Bottom of the lowest band, from local energies, in a tetragonal lattice with space group P4/n

A particle in the infinite continuum has H = −∇² + V, where

V = −0.8 C₁ − 0.5 C₂
C₁ = sin x sin y cos z
C₂ = sin(2x + y) sin z + sin(x − 2y) sin z

The coordinates are the phases bᵢ·r of the cell's reciprocal basis, so ∇² = ∂x² + ∂y² + 0.75∂z², with energies in units of ħ²b₁²/2m. Reciprocal vectors G = (h, j, l) have integer entries, and |G|² = h² + j² + 0.75l². Bound the least energy E₀, which is measured from V's mean.

Bounds and percentage ranges are rounded outwards (lower limits down, upper ones up). Percentages come from the printed numbers.

Term by term V ≥ −(0.8×1 + 0.5×2) = −1.8, and subdividing the cell proves V ≥ v = −1.29. To improve on E₀ ≥ −1.29, write H = (∇ + ∇S)†·(∇ + ∇S) + ε, with S real and periodic. Here ε = V + ∇²S − |∇S|² is the local energy of exp(−S). The first term is nonnegative and annihilates exp(−S), so min ε ≤ E₀ ≤ max ε (Barta).

Build S from C₁ and C₂. Each symmetrized wave C below has −∇²C = tC, so its coefficient in ∇Cᵢ·∇Cⱼ is that in CᵢCⱼ times (tᵢ + tⱼ − t)/2.

wave | t | size at most
C₁ | 2.75 | 1
C₂ | 5.75 | 2
C₃ = cos 2z | 3 | 1
C₄ = cos 2x + cos 2y | 4 | 2
C₅ = sin x sin 2z + sin y sin 2z | 4 | 2
C₆ = cos 2x cos 2z + cos 2y cos 2z | 7 | 2
C₇ = cos 2x cos 2y | 8 | 1
C₈ = sin(2x − y) sin 2z − sin(x + 2y) sin 2z | 8 | 2
C₉ = cos(3x − y) − cos(x + 3y) | 10 | 2
C₁₀ = cos 2x cos 2y cos 2z | 11 | 1
C₁₁ = sin 3x sin 2z + sin 3y sin 2z | 12 | 2
C₁₂ = cos(3x − y) cos 2z − cos(x + 3y) cos 2z | 13 | 2
C₁₃ = sin(3x + 2y) sin 2z − sin(2x − 3y) sin 2z | 16 | 2
C₁₄ = cos(4x + 2y) + cos(2x − 4y) | 20 | 2
C₁₅ = cos(4x + 2y) cos 2z + cos(2x − 4y) cos 2z | 23 | 2

C₁² = 1/8 + (1/8) C₃ − (1/8) C₄ − (1/8) C₆ + (1/8) C₇ + (1/8) C₁₀, so |∇C₁|² = 11/32 + (5/32) C₃ − (3/32) C₄ + (3/32) C₆ − (5/32) C₇ − (11/32) C₁₀
C₁C₂ = −(1/8) C₅ − (1/8) C₈ + (1/8) C₁₁ − (1/8) C₁₃, so ∇C₁·∇C₂ = −(9/32) C₅ − (1/32) C₈ − (7/32) C₁₁ + (15/32) C₁₃
C₂² = 1/2 − (1/2) C₃ − (1/2) C₉ + (1/2) C₁₂ − (1/4) C₁₄ + (1/4) C₁₅, so |∇C₂|² = 23/8 − (17/8) C₃ − (3/8) C₉ − (3/8) C₁₂ + (17/16) C₁₄ − (23/16) C₁₅

For S = s₁C₁ + s₂C₂, ε has mean −0.34375 s₁² − 2.875 s₂², and its terms include C₁ times −0.8 − 2.75 s₁ and C₂ times −0.5 − 5.75 s₂.

The coefficients −16/55 and −2/23 would make ∇²S cancel V. Tuned for a term-by-term estimate, S = −0.29 C₁ − 0.087 C₂ gives
ε = −0.05067025 − 0.0025 C₁ + 0.00025 C₂ + 0.0029435 C₃ + 0.007884375 C₄ + 0.014191875 C₅ − 0.007884375 C₆ + 0.013140625 C₇ + 0.001576875 C₈ + 0.002838375 C₉ + 0.028909375 C₁₀ + 0.011038125 C₁₁ + 0.002838375 C₁₂ − 0.023653125 C₁₃ − 0.0080420625 C₁₄ + 0.0108804375 C₁₅.
The waves add up to at most 0.22965 in size, so E₀ ≥ −0.2804.

Tuned for the true minimum, S = −0.28 C₁ − 0.083 C₂ gives
ε = −0.046755875 − 0.03 C₁ − 0.02275 C₂ + 0.002389125 C₃ + 0.00735 C₄ + 0.0130725 C₅ − 0.00735 C₆ + 0.01225 C₇ + 0.0014525 C₈ + 0.002583375 C₉ + 0.02695 C₁₀ + 0.0101675 C₁₁ + 0.002583375 C₁₂ − 0.0217875 C₁₃ − 0.0073195625 C₁₄ + 0.0099029375 C₁₅.
Subdivision proves −0.1404 ≤ ε ≤ 0.051 everywhere.

Since min ε is concave in S, it can be maximized numerically, and then proved by subdivision. The listed waves join S in order of their terms' sizes in the last ε above. The shortfall is measured from the upper end of −0.05069 ≤ E₀ ≤ −0.05068, which Ritz's method and a Schur complement give in 456 fully symmetric functions (the ground state is positive, so it has that symmetry).

waves in S | rounded coefficients of C₁, C₂ | E₀ ≥ | relative shortfall | time
C₁ and C₂ | −0.28, −0.083 | −0.1384 | 173% | 62 ms
+ C₁₀, C₁₃ | −0.29, −0.087 | −0.1046 | 106% | 0.3 s
+ C₅, C₁₁, C₁₅ | −0.29, −0.087 | −0.0789 | 56% | 0.98 s
+ C₃, C₄, C₆, C₇, C₈, C₉, C₁₂, C₁₄ | −0.29, −0.087 | −0.0567 | 12% | 1.0 s
+ 15 more from the previous row's ε | −0.29, −0.087 | −0.0533 | 5.2% | 1.2 s

Add one wave to C₁ and C₂ and optimize again, for six of the 13 others. C₄ with a rounded coefficient of 0.0067 gives E₀ ≥ −0.1345 (removing 4.4% of the shortfall), C₅ with 0.0046 gives −0.1205 (20%), C₁₁ with 0.0027 gives −0.1329 (6.3%) and C₁₃ with −0.0021 gives −0.1046 (39%). C₁₀ and C₁₅ each remove little or nothing.

Second-order perturbation theory gives −0.8²×(1/8)/2.75 − 0.5²×(1/2)/5.75 ≈ −0.05083, which is provably too low, by 0.27% to 0.30% of |E₀|.